Replacing the long-range repulsion in a 12-dot piece of the triangular lattice by a short-range lower bound

The dots, with one orbital each, lie on a triangular grid:

     1   2       3
       4   5   6   7
 8   9  10  11
          12

The 19 nearest-neighbour bonds are 1–2, 4–5–6–7, 8–9–10–11–12, 1–4, 2–4, 2–5, 3–6, 3–7, 4–9, 4–10, 5–10, 5–11, 6–11 and 10–12. The Hamiltonian is H = −t Σ hᵢⱼ + U Σ nᵢ↑nᵢ↓ + Σ Vᵢⱼnᵢnⱼ, where hᵢⱼ = Σσ (c†ᵢσ cⱼσ + h.c.) hops along a bond. Here t = 1 and U = 20, so energies are in units of t. The last sum has each pair of dots once. At r spacings apart, Vᵢⱼ is 4/r rounded to 0.01.

E₀ is the lowest energy of this finite extended Hubbard model with four electrons. How much of the repulsion can a short-range model keep, while staying below it as an operator?

Bounds are rounded outwards (lower ones down, upper ones up), and the uniform repulsion W is rounded down. Errors come from the printed numbers.

Up to one-body terms the repulsion is ½Σᵢⱼ Vᵢⱼnᵢnⱼ, with Vᵢᵢ = U. Some of its rows are:
dot 1: 20.00, 4.00, 1.33, 4.00, 2.31, 1.51, 1.11, 2.00, 2.31, 2.00, 1.51, 1.33
dot 2: 4.00, 20.00, 2.00, 4.00, 4.00, 2.31, 1.51, 1.51, 2.00, 2.31, 2.00, 1.51
dot 3: 1.33, 2.00, 20.00, 1.51, 2.31, 4.00, 4.00, 0.92, 1.15, 1.51, 2.00, 1.33
dot 4: 4.00, 4.00, 1.51, 20.00, 4.00, 2.00, 1.33, 2.31, 4.00, 4.00, 2.31, 2.00
dot 5: 2.31, 4.00, 2.31, 4.00, 20.00, 4.00, 2.00, 1.51, 2.31, 4.00, 4.00, 2.31
dot 6: 1.51, 2.31, 4.00, 2.00, 4.00, 20.00, 4.00, 1.11, 1.51, 2.31, 4.00, 2.00

Put xᵢ = nᵢ − ρᵢ, with ρ = (0.31, 0.32, 0.39, 0.25, 0.19, 0.19, 0.46, 0.82, 0.19, 0.25, 0.29, 0.34) rounded from the density of H's numerical ground state, so that Σxᵢ = 0; all eigenvalues below are on such neutral vectors. If V − W is positive semidefinite on them, dropping ½x·(V − W)x can only lower the energy. This is Onsager's argument, and it leaves the repulsion W and a one-body potential. The simpler model's ground state, tried in the full H, also gives an upper bound. A uniform on-site W can be as large as V's least eigenvalue, 14.414, whose charge pattern is (0.17, −0.24, 0.08, −0.23, 0.58, −0.39, 0.10, −0.17, 0.35, −0.43, 0.05, 0.11). With W = 14.41, the dropped term's mean in H's numerical ground state is spread over V's eigenvectors as follows.

eigenvalue v | ⟨x²⟩ along it | ½(v − 14.41)⟨x²⟩
14.414 | 0.2333 | 0.0005
14.788 | 0.2614 | 0.049
14.957 | 0.2730 | 0.075
15.156 | 0.2594 | 0.097
15.818 | 0.3716 | 0.262
16.173 | 0.3398 | 0.300
17.111 | 0.2074 | 0.280
17.738 | 0.2149 | 0.358
20.659 | 0.0562 | 0.176
21.878 | 0.0919 | 0.343
24.849 | 0.0368 | 0.192

A small semidefinite program then chooses, for each of three ranges, a W that is positive semidefinite on neutral vectors and makes that mean nearly least, and V − W ⪰ 0 is checked exactly after rounding. The longest-ranged W is not shown. The table has each entry where some W isn't 0.

dot or pair | V | W on-site | W up to one bond
1 | 20.00 | 15.38 | 17.98
2 | 20.00 | 15.23 | 17.54
3 | 20.00 | 15.64 | 16.84
4 | 20.00 | 14.73 | 17.09
5 | 20.00 | 13.19 | 16.12
6 | 20.00 | 14.43 | 16.18
7 | 20.00 | 16.09 | 16.88
8 | 20.00 | 16.24 | 16.61
9 | 20.00 | 13.91 | 15.75
10 | 20.00 | 14.42 | 16.97
11 | 20.00 | 14.79 | 16.85
12 | 20.00 | 15.70 | 18.12
1–2 | 4.00 | 0 | 2.11
1–4 | 4.00 | 0 | 1.69
2–4 | 4.00 | 0 | 1.59
2–5 | 4.00 | 0 | 1.05
3–6 | 4.00 | 0 | 0.76
3–7 | 4.00 | 0 | 1.11
4–5 | 4.00 | 0 | 0.97
4–9 | 4.00 | 0 | 1.13
4–10 | 4.00 | 0 | 1.19
5–6 | 4.00 | 0 | 1.11
5–10 | 4.00 | 0 | 0.86
5–11 | 4.00 | 0 | 1.09
6–7 | 4.00 | 0 | 0.75
6–11 | 4.00 | 0 | 1.00
8–9 | 4.00 | 0 | 0.42
9–10 | 4.00 | 0 | 1.22
10–11 | 4.00 | 0 | 1.25
10–12 | 4.00 | 0 | 1.75
11–12 | 4.00 | 0 | 1.80

Each interacting model's energy is certified by Cholesky factorization in every spin sector, in about 2.0 s. The best determinant found, which breaks spin symmetry with |n↑ − n↓| up to 0.82, gives 2.489, which is 0.348 above the last row's upper bound. Errors are measured from that bound, as shares of this correlation energy.

W | largest eigenvalue of V − W | dropped term's mean in H's state | Σ⟨nᵢ↑nᵢ↓⟩ in the simpler model | E₀ ≥ | E₀ ≤ | lower bound's error
none (Hartree) | 24.85 | 19.032 | 0.52 | −26.954 | 13.150 | 8361%
uniform on-site | 10.44 | 2.133 | 0.03 | −0.707 | 3.718 | 818%
on-site | 9.72 | 1.368 | 0.02 | 0.454 | 3.006 | 485%
up to one bond | 6.37 | 0.405 | 0.01 | 1.706 | 2.187 | 125%
up to two bonds | 3.91 | 0.195 | 0.01 | 1.933 | 2.157 | 60%
all of V | 0.00 | 0.000 | 0.01 | 2.140 | 2.141 | –

A lower bound loses the dropped mean plus whatever the simpler model gains by relaxing: in the row “uniform on-site”, 2.133 + 0.715 = 2.848. Cutting V off in the fluctuations x, while keeping the one-body potential, isn't safe. Taking U alone or U and the bonds' Vᵢⱼ as W leaves least eigenvalues of −5.59 and −5.84 in V − W, and gives energies of about 6.194 and 2.184, both above E₀.